Moments of a positive wave function for a sextic potential in two dimensions

(a) A particle in two dimensions has H = −∇² + V with V = r⁶ + 4r⁴ + r² (ħ²/2m = 1). E₀ is its lowest energy. Enclose E₀ by the method of Handy and Bessis, with no trial state.
(b) E₀ is its lowest energy with angular momentum ℓ = 1. The rest is as in (a).
(c) E₀ is its lowest energy with angular momentum ℓ = 3. The rest is as in (a).

Bounds are rounded outwards (lower ones down, upper ones up). Gaps and percentages come from the rounded numbers as printed.

(a) The ground state has no node, so work among radial states. Here ∇²ψ = ψ″ + ψ′/r, with weight r.

The lowest eigenfunction ψ is positive, so μₙ = (r²ⁿ e^(−r⁴/4 − r²), ψ) are moments of a positive measure; set μ₀ = 1. Moving H onto the test function gives Eμₙ = (H(r²ⁿ e^(−r⁴/4 − r²)), ψ), which fixes each next moment.

Eμ₀ = 4μ₀ + μ₁ gives μ₁ = E − 4. Now μ₁ ≥ 0, that is E ≥ 4.

Eμ₁ = −4μ₀ + 12μ₁ + 5μ₂ gives μ₂ = (E² − 16E + 52)/5. By Cauchy–Schwarz, μ₀μ₂ − μ₁² ≥ 0, that is −E² + 6E − 7 ≥ 0. Its real zeros are near 1.59 and 4.41421. It is negative for E ≥ 4.415, so E₀ < 4.415.

Eμ₂ = −16μ₁ + 20μ₂ + 9μ₃ gives μ₃ = (E³ − 36E² + 452E − 1360)/45. By Cauchy–Schwarz, μ₁μ₃ − μ₂² ≥ 0, that is −E⁴ + 22E³ − 65E² − 216E + 716 ≥ 0. Its real zeros are near −3.11, 2.97, 4.355337 and 17.8. It is negative on [4, 4.3553], so E₀ > 4.3553.

Eμ₃ = −36μ₂ + 28μ₃ + 13μ₄ gives μ₄ = (E⁴ − 64E³ + 1784E² − 19200E + 54928)/585. By Cauchy–Schwarz, μ₂μ₄ − μ₃² ≥ 0, that is −E⁶ + 54E⁵ − 715E⁴ − 304E³ + 41288E² − 228128E + 415376 ≥ 0. Its real zeros are near −8.04, 4.367113, 17.2 and 33.1. It is negative on [4.3672, 4.415], so E₀ < 4.3672.

So 4.3553 ≤ E₀ ≤ 4.3672, a gap of 0.27% of the zero-point energy. Numerically (uncertified) E₀ ≈ 4.36465. On the same scale the lower bounds 4.0000 and 4.3553 miss it by 8.4% and 0.21%, and the upper bounds 4.4150 and 4.3672 by 1.2% and 0.058%.

(b) Writing ψ = re^(iθ)f(r) makes f a radial function in 4 dimensions, with ∇²f = f″ + 3f′/r and weight r³.

The lowest eigenfunction f is positive, so μₙ = (r²ⁿ e^(−r⁴/4 − r²), f) are moments of a positive measure; set μ₀ = 1. Moving H onto the test function gives Eμₙ = (H(r²ⁿ e^(−r⁴/4 − r²)), f), which fixes each next moment.

Eμ₀ = 8μ₀ + 3μ₁ gives μ₁ = (E − 8)/3. Now μ₁ ≥ 0, that is E ≥ 8.

Eμ₁ = −8μ₀ + 16μ₁ + 7μ₂ gives μ₂ = (E² − 24E + 152)/21. By Cauchy–Schwarz, μ₀μ₂ − μ₁² ≥ 0, that is −E² + 10E + 2 ≥ 0. Its real zeros are near −0.196 and 10.1962. It is negative for E ≥ 10.2, so E₀ < 10.2.

Eμ₂ = −24μ₁ + 24μ₂ + 11μ₃ gives μ₃ = (E³ − 48E² + 896E − 4992)/231. By Cauchy–Schwarz, μ₁μ₃ − μ₂² ≥ 0, that is −E⁴ + 34E³ − 180E² − 1216E + 6352 ≥ 0. Its real zeros are near −5.72, 4.43, 9.85775 and 25.4. It is negative on [8, 9.857], so E₀ > 9.857.

Eμ₃ = −48μ₂ + 32μ₃ + 15μ₄ gives μ₄ = (E⁴ − 80E³ + 2960E² − 46336E + 240000)/3465. By Cauchy–Schwarz, μ₂μ₄ − μ₃² ≥ 0, that is −E⁶ + 74E⁵ − 1522E⁴ + 3776E³ + 147776E² − 1662208E + 6869760 ≥ 0. Its real zeros are near −11.2, 9.96656, 24.8 and 40.1. It is negative on [9.967, 10.2], so E₀ < 9.967.

So 9.857 ≤ E₀ ≤ 9.967, a gap of 1.1% of the height above the bottom of the well. Numerically (uncertified) E₀ ≈ 9.9371. On the same scale the lower bounds 8.000 and 9.857 miss it by 19% and 0.81%, and the upper bounds 10.200 and 9.967 by 2.6% and 0.30%.

(c) Writing ψ = r³e^(3iθ)f(r) makes f a radial function in 8 dimensions, with ∇²f = f″ + 7f′/r and weight r⁷.

Eμ₀ = 16μ₀ + 7μ₁ gives μ₁ = (E − 16)/7. Now μ₁ ≥ 0, that is E ≥ 16.

Eμ₁ = −16μ₀ + 24μ₁ + 11μ₂ gives μ₂ = (E² − 40E + 496)/77. By Cauchy–Schwarz, μ₀μ₂ − μ₁² ≥ 0, that is −E² + 18E + 164 ≥ 0. Its real zeros are near −6.65 and 24.652. It is negative for E ≥ 24.7, so E₀ < 24.7.

Eμ₂ = −40μ₁ + 32μ₂ + 15μ₃ gives μ₃ = (E³ − 72E² + 2216E − 22912)/1155. By Cauchy–Schwarz, μ₁μ₃ − μ₂² ≥ 0, that is −E⁴ + 58E³ − 458E² − 11712E + 85568 ≥ 0. Its real zeros are near −13.1, 6.88, 23.0231 and 41.2. It is negative on [16, 23.02], so E₀ > 23.02.

So 23.02 ≤ E₀ ≤ 24.70, a gap of 7.1% of the height above the bottom of the well. Numerically (uncertified) E₀ ≈ 23.639. On the same scale the lower bounds 16.00 and 23.02 miss it by 32% and 2.6%, and the upper by 4.5%.